Ground-state positivity for a compass model on a graph of five sites and five bonds

Each site has a spin ½ with Pauli matrices X, Y, Z, and a string is a product of these. Without a trial state, bound ⟨O⟩ from below in every ground state, for
  (a) H = −Y₁Y₂ − X₂X₃ − Z₂Z₄ − Z₂Z₅ − X₄X₅
    O = Z₂Z₄
  (b) H = −Y₁Y₂ − X₂X₃ − X₂X₄ − Z₂Z₅ − Y₄Y₅
    O = Z₂Z₅
  (c) H = 2Z₁Z₂ + 2Y₂Y₃ + 3X₂X₄ + 3X₂X₅ + Z₄Z₅
    O = −Y₂Y₃

Lower bounds are rounded down. Percentages come from the rounded numbers as printed.

(a) No operator A can lower a ground state's energy E₀, so ⟨A†[H, A]⟩ = ⟨A†(H − E₀)A⟩ ≥ 0. Write Re for the Hermitian part. Squares have nonnegative means in any state. Take
  A₁ = 5X₄ + 2iZ₂Y₄
    [H, A₁] = 4Y₁X₂Y₄ − 4Y₂X₃Y₄ − 10iZ₂Y₄ − 4X₄ + 4Z₂Z₄X₅
    Re(A₁†[H, A₁]) = −40 + 8Y₁Y₂ + 8X₂X₃ + 58Z₂Z₄ + 8X₄X₅
  A₂ = 3 − 7Z₂Z₄ − 5iY₁X₂Z₄ + 5iY₂X₃Z₄
    A₂†A₂ = 108 − 42Z₂Z₄ − 70Y₁Y₂ − 70X₂X₃
Let W = 9Re(A₁†[H, A₁]) + A₂†A₂, and compare it with O term by term:
operator | coefficient in W | in 480·O
Z₂Z₄ | 9·58 − 42 = 480 | 480
Y₁Y₂ | 9·8 − 70 = 2 | 0
X₂X₃ | 9·8 − 70 = 2 | 0
X₄X₅ | 9·8 = 72 | 0
1 | 9·(−40) + 108 = −252 | 0
So 480·O = W + 252 − 2Y₁Y₂ − 2X₂X₃ − 72X₄X₅. As ⟨W⟩ ≥ 0 and no string's mean exceeds 1 in size, ⟨O⟩ ≥ (252 − 2 − 2 − 72)/480 = 11/30 ≥ 0.3666.

Numerically (uncertified) the least mean is 0.638, of which the bound proves 57%.

(b) A commutator with H has mean 0 in any eigenstate. Take
  A₁ = 3Y₅ − iZ₂X₅
    [H, A₁] = −2Y₁X₂X₅ + 2Y₂X₃X₅ + 2Y₂X₄X₅ + 6iZ₂X₅ − 2Y₅ + 2Z₂Y₄Z₅
    Re(A₁†[H, A₁]) = −12 + 2Y₁Y₂ + 2X₂X₃ + 2X₂X₄ + 20Z₂Z₅ + 2Y₄Y₅
  A₂ = 10Z₂Z₅ − 3X₂X₄ − 2Y₄Y₅ − 8iY₂X₄Z₅ + 8iZ₂Y₄X₅
    A₂†A₂ = 241 − 160X₂X₄ − 160Y₄Y₅ − 80Z₂Z₅
  i[H, Y₁X₂Z₅]/2 = −Z₂Z₅ + Y₁Y₂ + Y₁X₂Y₄X₅, whose mean is 0
  i[H, Y₂X₃Z₅]/2 = Z₂Z₅ + Z₂X₃X₄Z₅ − X₂X₃ + Y₂X₃Y₄X₅, whose mean is 0
  i[H, Y₂X₄Z₅]/2 = Z₂X₃X₄Z₅ + Z₂Z₅ − X₂X₄, whose mean is 0
  i[H, Z₂Y₄X₅]/2 = Y₁X₂Y₄X₅ − Y₂X₃Y₄X₅ + Y₄Y₅ − Z₂Z₅, whose mean is 0
Let W = 40Re(A₁†[H, A₁]) + A₂†A₂ − 80(i[H, Y₁X₂Z₅]/2) + 80(i[H, Y₂X₃Z₅]/2) − 80(i[H, Y₂X₄Z₅]/2) + 80(i[H, Z₂Y₄X₅]/2):
operator | in W | in 720·O
Z₂Z₅ | 40·20 − 80 − 80·(−1) + 80 − 80 + 80·(−1) = 720 | 720
Y₁Y₂ | 40·2 − 80 = 0 | 0
X₂X₃ | 40·2 + 80·(−1) = 0 | 0
X₂X₄ | 40·2 − 160 − 80·(−1) = 0 | 0
Y₄Y₅ | 40·2 − 160 + 80 = 0 | 0
Y₁X₂Y₄X₅ | −80 + 80 = 0 | 0
Z₂X₃X₄Z₅ | 80 − 80 = 0 | 0
Y₂X₃Y₄X₅ | 80 + 80·(−1) = 0 | 0
1 | 40·(−12) + 241 = −239 | 0
So 720·O = W + 239. As ⟨W⟩ ≥ 0, ⟨O⟩ ≥ 239/720 ≥ 0.3319.

Numerically the least mean is 0.344, of which the bound proves 96%.

(c) Take
  A₁ = 7X₂ + 2iZ₂Y₃ − 2iZ₁Y₂
    [H, A₁] = 28iZ₁Y₂ − 16X₂ − 28iZ₂Y₃ + 12Y₂Y₃X₄ + 12Z₁Z₂X₄ + 12Y₂Y₃X₅ + 12Z₁Z₂X₅
    Re(A₁†[H, A₁]) = −224 − 228Z₁Z₂ − 228Y₂Y₃ − 48X₂X₄ − 48X₂X₅
  A₂ = 3 + 8Y₂Y₃ + 3iZ₁X₂Y₃ − 3iZ₂Y₃X₄ − 3iZ₂Y₃X₅
    A₂†A₂ = 100 + 48Y₂Y₃ + 48Z₁Z₂ + 48X₂X₄ + 48X₂X₅ + 18X₄X₅
  i[H, Z₁X₂Y₃]/2 = −2Y₂Y₃ + 2Z₁Z₂, whose mean is 0
Let W = Re(A₁†[H, A₁]) + A₂†A₂ + 90(i[H, Z₁X₂Y₃]/2):
operator | in W | in 360·O
Y₂Y₃ | −228 + 48 + 90·(−2) = −360 | −360
Z₁Z₂ | −228 + 48 + 90·2 = 0 | 0
X₂X₄ | −48 + 48 = 0 | 0
X₂X₅ | −48 + 48 = 0 | 0
X₄X₅ | 18 | 0
1 | −224 + 100 = −124 | 0
So 360·O = W + 124 − 18X₄X₅. Thus ⟨O⟩ ≥ (124 − 18)/360 = 53/180 ≥ 0.2944.

Numerically the least mean is 0.380, of which the bound proves 77%.